Glauber dynamics of the Ising ferromagnet on the diamond chain

Every site of the diamond chain (each hub site has 4 slanted bonds; each side site has 2 slanted bonds and 1 vertical bond) has a spin + or −. A configuration's weight has a factor 3/2 per slanted bond with equal spins and 5/2 per vertical bond with equal spins. At rate 1 each site is redrawn given the rest. Bound the generator's least nonzero decay rate Δ, for all large periodic systems whose length is a multiple of 6 cells.

All bounds and ranges are rounded outwards (lower limits down, upper ones up). The percentage width comes from the printed bounds.

Dobrushin's bound. A one-site difference between two coupled copies heals at rate 1. It spreads to a neighbour no faster than its influence, the total variation by which it changes that neighbour's law. So Δ ≥ 1 − Σ influence. Throughout, outside neighbours are treated as independent, even if shared or adjacent, which only adds cases. A site's law, as one neighbour (the partner) changes, with one row for each value of its odds:
other neighbours | odds +:− without the partner | P(+) if the partner is +, − | influence
hub site, slanted bond:
slanted +++ | 27:8 | 81/97, 9/13 | 180/1261
slanted ++− | 3:2 | 9/13, 1/2 | 5/26
slanted +−− | 2:3 | 1/2, 4/13 | 5/26
slanted −−− | 8:27 | 4/13, 16/97 | 180/1261
side site, slanted bond:
slanted +, vertical + | 15:4 | 45/53, 5/7 | 50/371
slanted +, vertical − | 3:5 | 9/19, 2/7 | 25/133
slanted −, vertical + | 5:3 | 5/7, 10/19 | 25/133
slanted −, vertical − | 4:15 | 2/7, 8/53 | 50/371
side site, vertical bond:
slanted ++ | 9:4 | 45/53, 9/19 | 378/1007
slanted +− | 1:1 | 5/7, 2/7 | 3/7
slanted −− | 4:9 | 10/19, 8/53 | 378/1007
Here weighting hub and side sites 15:16 multiplies each term by the neighbour's weight over the site's, and 1 − max((64/15)·25/133, (15/8)·5/26 + 1·3/7) gives Δ ≥ 79/399.

Pairs. Minus the generator is a sum H of projectors hₓ = 1 − (conditional average over site x), which commute unless adjacent, so H² ≥ H + Σ{h,h′} over bonds. Also {h,h′} ≥ −c(th + h′/t) for any t > 0, with c the two sites' maximal correlation given the rest. The largest distinct values:
bond | their odds without each other | joint weights | c²
slanted | 27:8, 15:4 | [[405,72], [80,32]] | 7200²/(477·112·485·104) = 0.01924
slanted | 27:8, 3:5 | [[81,90], [16,40]] | 1800²/(171·56·97·130) = 0.02683
slanted | 3:2, 15:4 | [[45,8], [20,8]] | 200²/(53·28·65·16) = 0.02592
slanted | 3:2, 3:5 | [[9,10], [4,10]] | 50²/(19·14·13·20) = 0.03615
vertical | 9:4, 9:4 | [[405,72], [72,80]] | 27216²/(477·152·477·152) = 0.141
vertical | 9:4, 1:1 | [[45,18], [8,20]] | 756²/(63·28·53·38) = 0.161
vertical | 1:1, 1:1 | [[5,2], [2,5]] | 21²/(7·7·7·7) = 9/49
So c ≤ 0.1902 on slanted bonds and 3/7 on vertical bonds. Then weighting hub and side sites 18:19 multiplies each term by the neighbour's weight over the site's, and 1 − max((38/9)·0.1902, (36/19)·0.1902 + 1·3/7) gives Δ ≥ 0.196.

The coefficient of h may depend on the other sites, which h leaves alone. An exact check shows {h,h′} + ah + a′h′ ≥ 0 with these a, listed by the site's odds without its partner, for partner +, −:
hub site, slanted bond: 27:8 → 0.19, 0.14; 3:2 → 0.21, 0.19; 2:3 → 0.19, 0.21; 8:27 → 0.14, 0.19
side site, slanted bond: 15:4 → 0.14, 0.14; 3:5 → 0.2, 0.18; 5:3 → 0.18, 0.2; 4:15 → 0.14, 0.14
side site, vertical bond: 9:4 → 0.47, 0.35; 1:1 → 0.43, 0.43; 4:9 → 0.35, 0.47
Over its bonds, a site's a add up, for example, to 0.14 + 3·0.21 = 0.77 amid slanted +++− (hub); 2·0.19 + 2·0.19 = 0.76 amid slanted ++−− (hub); 3·0.21 + 0.14 = 0.77 amid slanted +−−− (hub); 2·0.2 + 0.35 = 0.75 amid slanted ++, vertical − (side); 0.14 + 0.18 + 0.43 = 0.75 amid slanted +−, vertical + (side); 0.18 + 0.14 + 0.43 = 0.75 amid slanted +−, vertical − (side); 2·0.2 + 0.35 = 0.75 amid slanted −−, vertical + (side). The largest possible sum is 0.77, so Δ ≥ 0.23.

Clusters. A semidefinite program shares the products in H² among the bonds and the connected sets of k sites, so that each set's Σb{h,h′} + Σah is ≥ 0 for every boundary. Then Δ ≥ 1 − Σa, summed over the sets that contain a site.
k | shapes | boundary cases | Δ ≥ (each a constant) | Δ ≥ (each a depends on the neighbours) | unknowns in the latter | seconds
2 | 2 | 22 | 0.206 | 0.259 | 22 | 0.03
3 | 3 | 81 | 0.257 | 0.287 | 76 | 0.2
4 | 3 | 148 | 0.271 | 0.2910 | 114 | 2
5 | 5 | 364 | 0.281 | 0.2920 | 189 | 27
Without the positive products of non-neighbours, k = 5 gives 0.2909.

Upper bound. Δ ≤ ⟨H²⟩/⟨H⟩ for any test function. Take Σεₓuₓ, with u = 1, −1 on +, − and ε of one sign. With dₓ = hₓuₓ, the ratio is 1 + 2Σ_bonds Re(ε*ε′)⟨dd′⟩/Σ_sites |ε|²⟨d²⟩. Each average lies between its extremes over all boundary conditions of a surrounding patch:
patch | ⟨d²⟩ hub | ⟨d²⟩ side | ⟨dd′⟩ slanted | ⟨dd′⟩ vertical | Δ ≤
6 sites (0.01 s) | 0.793 to 0.808 | 0.708 to 0.717 | −0.125 to −0.122 | −0.29 to −0.284 | 0.312
10 sites (0.02 s) | 0.799 to 0.802 | 0.7125 to 0.713 | −0.12335 to −0.12327 | −0.287 to −0.2867 | 0.3001
14 sites (0.04 s) | 0.80052 to 0.80059 | 0.71272 to 0.71276 | −0.123313 to −0.123305 | −0.28687 to −0.28685 | 0.2992
20 sites (1 s) | 0.800553 to 0.800554 | 0.712741 to 0.712742 | −0.12331 to −0.123309 | −0.286862 to −0.286861 | 0.2992
Per cell, the last is 1 + (−8·0.123309 − 2·0.286861)/(0.800554 + 2·0.712742). So 0.2920 ≤ Δ ≤ 0.2992, a width of 2.4% of the upper bound.